Proving the ground-state spin of a C₈H₆ hydrocarbon with one triangle and one heptagon as a site energy varies

The molecule is C₈H₆, with the SMILES C1=CC=C2C=C2C=C1. Its eight carbons, numbered in that order, have one π orbital each, and the nine bonds are 1–2–…–8, 1–8 and 4–6. The Hamiltonian is H = −t Σ hᵢⱼ + U Σ nᵢ↑nᵢ↓, where hᵢⱼ = Σσ (c†ᵢσ cⱼσ + h.c.) hops along a bond. Here t = 1 and U = 4, so energies are in units of t.

Let H(λ) be this Hamiltonian with the energy of atom 1 raised by λ. E(S) is the finite model's lowest energy with eight electrons and total spin S. Which spin is lowest at each point of 3 ≤ λ ≤ 6?

Lower bounds are rounded down, intervals where the spin is proved are rounded inwards, and those that contain a crossing outwards. Percentages come from the printed intervals.

Values on a grid prove nothing in between, but each E is a minimum of functions linear in λ, and so is concave. It therefore lies above the chord through any two lower bounds, between their points, and below the straight line ⟨H(λ)⟩ of any one trial state, whose slope is that state's occupation of the shifted sites. The lower bounds below come from verified Cholesky factorizations (the numbers of multiplets are 1764 for S = 0 and 2352 for S = 1; 16 s in all), and the lines from the lowest state at each point, rounded upwards.

λ | E(0) ≥ | line above E(0) | E(1) ≥ | line above E(1) | other spins ≥
3 | −2.1848 | −4.1277 + 0.6477λ | −2.0289 | −3.6764 + 0.5493λ | −0.8130
4 | −1.6356 | −3.4262 + 0.4477λ | −1.5982 | −2.8772 + 0.3198λ | −0.3068
4.3 | −1.5103 | −3.1801 + 0.3884λ | −1.5107 | −2.6527 + 0.2657λ | −0.2420
4.5 | −1.4363 | −3.0161 + 0.3511λ | −1.4607 | −2.5169 + 0.2348λ | −0.2107
6 | −1.0740 | −2.0217 + 0.158λ | −1.2248 | −1.8462 + 0.1036λ | −0.0623

The lines above E(1) from λ = 4.5 and 6 meet at λ ≈ 5.112, at a height of −1.3166. The nearest rival chord, under E(0), is at −1.2885 there and clears both ends too, so S = 1 on that whole interval. Between λ = 4 and 4.3, the chord under E(1) minus the line −3.4262 + 0.4477λ above E(0) goes from 0.0372 to −0.00961, which gives S = 0 from 4 up to 4.238. Between λ = 4.5 and 4.3, the chord under E(0) minus the line −2.5169 + 0.2348λ above E(1) goes from 0.0240 to −0.00304, which gives S = 1 from 4.5 down to 4.323. The points were chosen one at a time, each near the middle of a long stretch that was still open. Using every interval's chords and the lines from its two ends, they decide this much:

point added | proved | share of the range left open
3 and 6 | S = 0 on (3, 3.41); S = 1 on (5.44, 6) | 68%
4 | S = 0 on (3, 4.14); S = 1 on (5.16, 6) | 34%
4.5 | S = 0 on (3, 4.21); S = 1 on (4.36, 6) | 5.0%
4.3 | S = 0 on (3, 4.292); S = 1 on (4.302, 6) | 0.33%

The singlet and the triplet cross somewhere in 4.292 ≤ λ ≤ 4.302. At λ = 4.3 their lines' slopes are 0.3884 and 0.2657, so raising λ favours the triplet.